Frustrating spins 1 on a doubly bridged pair of tetrahedra

All 8 sites have spin s = 1. H = Σ J Sᵢ·Sⱼ over 14 bonds:
J = 1 on 1–3, 2–3, 3–4, 3–6, 4–5, 5–6, 6–7, 6–8
J = x on 1–2, 1–4, 2–4, 5–7, 5–8, 7–8
As x rises from 0, bound the first point x* at which the ground state's total spin changes.

Bounds are rounded outwards (lower ones down, upper ones up), and the intercepts and slopes of the states' lines are rounded up.

Write H = A + xB. For x ≤ 0, Lieb–Mattis applies to the sublattices {1,2,4,6} and {3,5,7,8}, of spins 4×1 = 4 and 4×1 = 4, so S = 0. Let E be the lowest energy with S = 0, and F that of the other 8 sectors. Certified diagonalization (<0.1 s) gives, at x = 0:
S | multiplets | energy ≥ | slope ⟨B⟩ ≤
0 | 91 | −10.292 | 5.647
1 | 232 | −10.155 | 5.541
2 | 280 | −9.847 | 5.336
3 | 238 | −9.254 | 5.149
The 5 sectors left out have energy ≥ −8.024.

Split B into solvable pieces, with S(…) summing spins:
  0.5 S(1,2,4)² ≥ 0; likewise S(5,7,8)²
Subtract the squares' s(s+1) terms, 3×2 = 6. So B ≥ −6. By Weyl, F ≥ −10.155 − 6x while E's state at x = 0 gives E ≤ −10.291 + 5.647x, so x* ≥ 0.136/11.647 ≥ 0.0116.

E and F are concave, so they lie above their chords and below their states' lines ⟨A⟩ + x⟨B⟩. The spin holds while one of E's lines is under F's chords, and has changed once one of F's lines is under E's chords.
x = 2: E ≥ −14.541 with line −3.546 − 5.496x, and F ≥ −13.665 (S = 1) with line −3.742 − 4.96x.
  −10.291 + 5.647x minus F's chord is −0.136 at 0 and 14.668 at 2, so x* ≥ 2×0.136/14.804 ≥ 0.018.
x = 1: E ≥ −10.001 with line −5.999 − 3.999x, and F ≥ −9.294 (S = 1) with line −5.937 − 3.356x.
  −10.291 + 5.647x minus F's chord is −0.136 at 0 and 4.65 at 1, so x* ≥ 1×0.136/4.786 ≥ 0.028.
x = 0.5: E ≥ −8.412 with line −8.015 − 0.791x, and F ≥ −8.187 (S = 1) with line −7.715 − 0.941x.
  −10.291 + 5.647x minus F's chord is −0.136 at 0 and 0.7195 at 0.5, so x* ≥ 0.5×0.136/0.8555 ≥ 0.079.
x = 0.2: E ≥ −9.205 with line −10.223 + 5.097x, and F ≥ −9.091 (S = 1) with line −10.087 + 4.987x.
  [0, 0.2] is safe: at worst, where two of E's lines meet at 0.068/0.55, −9.592 < −9.498.
  −10.223 + 5.097x minus F's chord is −0.1126 at 0.2 and 0.5125 at 0.5, so x* ≥ 0.2 + 0.3×0.1126/0.6251 ≥ 0.25.
x = 0.4: E ≥ −8.3978 with line −9.2909 + 2.2329x, and F ≥ −8.2662 (S = 1) with line −9.3586 + 2.7314x.
  −10.223 + 5.097x minus F's chord is −0.1126 at 0.2 and 0.082 at 0.4, so x* ≥ 0.2 + 0.2×0.1126/0.1946 ≥ 0.31.
x = 0.3: E ≥ −8.7316 with line −9.9989 + 4.2245x, and F ≥ −8.6238 (S = 1) with line −9.9005 + 4.256x.
  [0.3, 0.4] is safe: at worst, where two of E's lines meet at 0.708/1.9916, −8.497 < −8.426.
  [0.4, 0.5] is safe: at worst, where two of E's lines meet at 1.2759/3.0239, −8.348 < −8.249.
  [0.5, 1] is safe: at worst, where two of E's lines meet at 2.016/3.208, −8.512 < −8.472.
  [1, 2] is safe: at worst, where two of E's lines meet at 2.453/1.497, −12.551 < −12.086.

So S = 0 for every x up to 2, and x* is larger, if it exists. Classical spins start to cant near 0.333. Further diagonalization finds a ground state with S = 0 at x = 3, 5 and 10.